The equation of state of the extended Hubbard model on the chain of edge-sharing hexagons

Spin-½ electrons move on an infinite one-dimensional lattice with sites A, B, C and D in each cell. Each cell's bonds, with the far end's cell offset in brackets, are of two types:
  α (legs): A–B, C–D, B–A(1), D–C(1)
  β (rungs): A–C
Coordination numbers are 3 for A and C, and 2 for B and D.

  H = Σ_bonds [−t T_ij + V n_i n_j] + Σ_sites U d_i,

with T_ij = Σ_σ (c†_iσ c_jσ + h.c.), n_i = n_i↑ + n_i↓ and d_i = n_i↑ n_i↓. Here t = 1, V = 0.5 and U = 10. Let e(n) be the ground-state energy per site at n electrons per site. What do bounds on it prove about the chemical potential, the charge gap at n = 1/2 and phase separation?

Bounds are rounded outwards (lower ones down, upper ones up), and the lines' intercepts down. Percentages come from the printed numbers.

Lower bounds come from Anderson's argument. In a symmetry-averaged state equivalent terms have equal means, so one cell of H − μ Σ n_i has the same mean as any cluster operator h with the same total coefficient for each type of term. That mean is at least the lowest level of h over all particle numbers. The equivalent sites are A ~ C and B ~ D. The coefficients are optimized on the sites B0 A1 B1 C1, and then on A0 B0 C0 D0 A1 B1 C1 D1, there with T_ij and S_i·S_j allowed on further pairs (S_i the spin at i), in 8 s a point. Sites are named by position, so B1 is site B of cell 1. Upper bounds are from matrix-product states of bond dimension up to 56. The gap between the two is given relative to the energy that the upper bound gains over uncorrelated sites, filled at random so as to minimize just the on-site terms.

At n = 1/2, with sites numbered from 1 as listed, the coefficients on four sites, at μ = 0, round to
  h = −4(T_12 + T_23)/2 − T_24 + 18.13 d_2 + 1.87 d_4 + 20(d_1 + d_3)/2 + 2(n_1 n_2 + n_2 n_3)/2 + 0.5 n_2 n_4 + 0.17 n_2 − 0.17 n_4.
With 0, 1, 2, … electrons the lowest levels are about 0.00, −2.93, −3.590, −3.08, −1.33, 2.59, 12.81, 25.99, 50.00. The proved minimum gives e ≥ −3.5899/4 ≥ −0.898.

The table's other lower bounds, including all those on 8 sites, come from separate certificates that are not shown. Unless stated otherwise, what follows uses the better lower bound in each row. Each certificate holds at every density, as a line of slope μ below e(n).
n | lower bound, 4 sites | lower bound, 8 sites | upper bound | uncorrelated sites | gap | the better bound's line
1/4 | −0.641 | −0.576 | −0.526 | 0.039 | 8.8% | −0.136 − 1.762n
1/2 | −0.898 | −0.735 | −0.655 | 0.156 | 9.9% | −0.733 − 0.004n
3/4 | −0.572 | −0.480 | −0.387 | 0.352 | 13% | −1.914 + 1.911n
1 | 0.176 | 0.270 | 0.302 | 0.625 | 9.9% | −6.036 + 6.306n
5/4 | 2.553 | 2.646 | 2.738 | 3.477 | 12% | −10.526 + 10.537n
3/2 | 5.312 | 5.487 | 5.552 | 6.406 | 7.6% | −12.843 + 12.22n
7/4 | 8.690 | 8.760 | 8.801 | 9.414 | 6.7% | −16.629 + 14.508n
Exactly, e(0) = 0 and e(2) = 12.5.

Since e is convex, its slopes on either side of n lie between those of any chords to a lower and a higher density. The best chords give:
  n = 1/4: μ ≥ (−0.576 − 0)/0.25 ≥ −2.31 and μ ≤ (−0.655 + 0.576)/0.25 ≤ −0.31
  n = 1/2: μ ≥ (−0.735 + 0.526)/0.25 ≥ −0.84 and μ ≤ (−0.387 + 0.735)/0.25 ≤ 1.40
  n = 3/4: μ ≥ (−0.480 + 0.655)/0.25 ≥ 0.70 and μ ≤ (0.302 + 0.480)/0.25 ≤ 3.13
  n = 1: μ ≥ (0.270 + 0.387)/0.25 ≥ 2.62 and μ ≤ (2.738 − 0.270)/0.25 ≤ 9.88
  n = 5/4: μ ≥ (2.646 − 0.302)/0.25 ≥ 9.37 and μ ≤ (5.552 − 2.646)/0.25 ≤ 11.63
  n = 3/2: μ ≥ (5.487 − 2.738)/0.25 ≥ 10.99 and μ ≤ (8.801 − 5.487)/0.25 ≤ 13.26
  n = 7/4: μ ≥ (8.760 − 5.552)/0.25 ≥ 12.83 and μ ≤ (12.5 − 8.760)/0.25 ≤ 14.96
The charge gap at n = 1/2, the jump of the slope, is at most 1.40 + 0.84 = 2.24. Chords cannot show that it is positive.

If two densities coexist, e is linear between them. That rules out these pairs, and any that enclose them:
  0 and 1/2: mixed with weights 1/2 and 1/2, they have energy at least −0.368, but e(1/4) ≤ −0.526;
  1/4 and 3/4: mixed with weights 1/2 and 1/2, they have energy at least −0.528, but e(1/2) ≤ −0.655;
  1/2 and 1: mixed with weights 1/2 and 1/2, they have energy at least −0.233, but e(3/4) ≤ −0.387;
  3/4 and 5/4: mixed with weights 1/2 and 1/2, they have energy at least 1.083, but e(1) ≤ 0.302;
  1 and 3/2: mixed with weights 1/2 and 1/2, they have energy at least 2.878, but e(5/4) ≤ 2.738;
  5/4 and 7/4: mixed with weights 1/2 and 1/2, they have energy at least 5.703, but e(3/2) ≤ 5.552;
  3/2 and 2: mixed with weights 1/2 and 1/2, they have energy at least 8.993, but e(7/4) ≤ 8.801.

At a given μ the density minimizes e − μn. A line a + sn and a trial value Φ of e − μn then require a + (s − μ)n ≤ Φ.
  At μ = 1.5 the state with n = 3/4 reaches −1.512, so n ≥ (−1.512 + 0.733)/(−0.004 − 1.5) ≥ 0.51 and n ≤ (−1.512 + 6.036)/(6.306 − 1.5) ≤ 0.95.
  At μ = 4.5 the state with n = 1 reaches −4.198, so n ≥ (−4.198 + 1.914)/(1.911 − 4.5) ≥ 0.88 and n ≤ (−4.198 + 6.036)/(6.306 − 4.5) ≤ 1.02.
  At μ = 8 the state with n = 1 reaches −7.698, so n ≥ (−7.698 + 6.036)/(6.306 − 8) ≥ 0.98 and n ≤ (−7.698 + 10.526)/(10.537 − 8) ≤ 1.12.
  At μ = 11.5 the state with n = 3/2 reaches −11.698, so n ≥ (−11.698 + 10.526)/(10.537 − 11.5) ≥ 1.21 and n ≤ (−11.698 + 12.843)/(12.22 − 11.5) ≤ 1.60.